Hydrogen in a spherical cavity with a metal wall: local-energy bounds

In atomic units, H = −½∇² − 1/r + 2/3 − 0.75/(2.25 − r²) acts in the 3D continuum region r < 1.5, with ψ = 0 at r = 1.5. The last two terms are the potentials of the charge that the nucleus and the electron induce on the grounded wall. Bound E, the lowest level with ℓ = 1, from both sides. Levels are counted within that sector.

Bounds are rounded outwards (lower ones down, upper ones up). Gaps come from the printed numbers.

Put r = 1.5x and write the radial function as r f(x). On 0 < x < 1,
  Hf = [−(2x − 2x³)f″ − (8 − 8x²)f′ − (6 − 3x − 6x² + 6x³)f]/(9x − 9x³).
The boundary condition is f(1) = 0. If f > 0 inside, E lies between the extremes of the local energy e = Hf/f (Barta). For e to stay finite, f needs f′(0) = −(3/4)f(0) (the cusp) and f″(1) = −(13/4)f′(1).

For f = a₀ + a₁x + a₂x² + a₃x³ that means 3a₀ + 4a₁ = 0, a₀ + a₁ + a₂ + a₃ = 0 and 13a₁ + 34a₂ + 63a₃ = 0, so f = 116 − 87x − 102x² + 73x³ = (1 − x)(116 + 29x − 73x²). Then e = (970 + 1181x + 58x² − 146x³)/(348 + 435x − 132x² − 219x³), which is least near x = 0.03 and greatest at x = 1, so 2.78 ≤ E ≤ 2063/432.

Degree 4 allows:
  f = (1 − x)(44 + 11x − 43x² + 12x³) = 44 − 33x − 54x² + 55x³ − 12x⁴,
  f′ = −33 − 108x + 165x² − 48x³,
  f″ = −108 + 330x − 144x²,
  (9x − 9x³)·Hf = 1410x − 1755x² − 1362x³ + 2091x⁴ − 54x⁵ − 402x⁶ + 72x⁷,
  e = (470 + 355x − 214x² − 86x³ + 24x⁴)/(132 + 165x − 96x² − 93x³ + 36x⁴).
Expand both polynomials in x^j(1 − x)^(4 − j):
j | numerator | denominator | ratio
0 | 470 | 132 | 3.561
1 | 2235 | 693 | 3.225
2 | 3671 | 1191 | 3.082
3 | 2431 | 738 | 3.294
4 | 549 | 144 | 3.813
The denominators are positive, so f has no other zero and e is a weighted mean of the ratios. Rows 2 and 4 prove 3.082 ≤ E ≤ 3.813.

Degree 6 does better:
  f = (1 − x)(136 + 34x − 116x² − 21x³ + 51x⁴ − 12x⁵) = 136 − 102x − 150x² + 95x³ + 72x⁴ − 63x⁵ + 12x⁶,
  f′ = −102 − 300x + 285x² + 288x³ − 315x⁴ + 72x⁵,
  f″ = −300 + 570x + 864x² − 1260x³ + 360x⁴,
  (9x − 9x³)·Hf = 4020x − 2826x² − 9480x³ + 8025x⁴ + 4800x⁵ − 5439x⁶ + 522x⁷ + 450x⁸ − 72x⁹,
  e = (1340 + 1738x − 1024x² − 1111x³ + 402x⁴ + 102x⁵ − 24x⁶)/(408 + 510x − 246x² − 411x³ + 90x⁴ + 117x⁵ − 36x⁶).
Expand both polynomials in x^j(1 − x)^(6 − j):
j | numerator | denominator | ratio
0 | 1340 | 408 | 3.2843
1 | 9778 | 2958 | 3.3056
2 | 27766 | 8424 | 3.2961
3 | 38973 | 11865 | 3.2847
4 | 28405 | 8601 | 3.3025
5 | 10207 | 3078 | 3.3161
6 | 1423 | 432 | 3.2940
Rows 0 and 5, rounded outwards, prove 3.2843 ≤ E ≤ 3.3162. Subdivision sharpens that to 3.2843 ≤ E ≤ 3.3045, with e least at x = 0.

The next level in the sector is Δ ≈ 8.37 higher. Polynomials fitted to flatten e about a numerical solution's energy, checked exactly, give:
degree | lower | upper | gap/Δ | seconds
5 | 3.260 | 3.337 | 0.0092 | 0.009
7 | 3.2982 | 3.2996 | 1.7e-4 | 0.01
9 | 3.298930 | 3.298943 | 1.6e-6 | 0.02
11 | 3.298936388 | 3.298936476 | 1.1e-8 | 0.02

At E ≈ 3.299 the eigenfunction's series begins 1 − 0.75x − 1.11x² + 0.741x³ + 0.396x⁴ − 0.249x⁵, and f/136 begins 1 − 0.75x − 1.10x² + 0.699x³ + 0.529x⁴ − 0.463x⁵. The printed f of degree 6 has ⟨r⟩ ≈ 0.8772, against 0.8771 for the eigenfunction (both uncertified). Its bounds are 0.0024 Δ apart, while its mean energy is only 1.2e-7 Δ above E (from unrounded values).

The sector's lowest level of H + g/r is concave in g, with slope ⟨1/r⟩. Local-energy bounds put it above 3.42451 at g = 0.1, above 3.17287 at g = −0.1 and below 3.29894 at g = 0. The two chords give 1.2557 ≤ ⟨1/r⟩ ≤ 1.2607.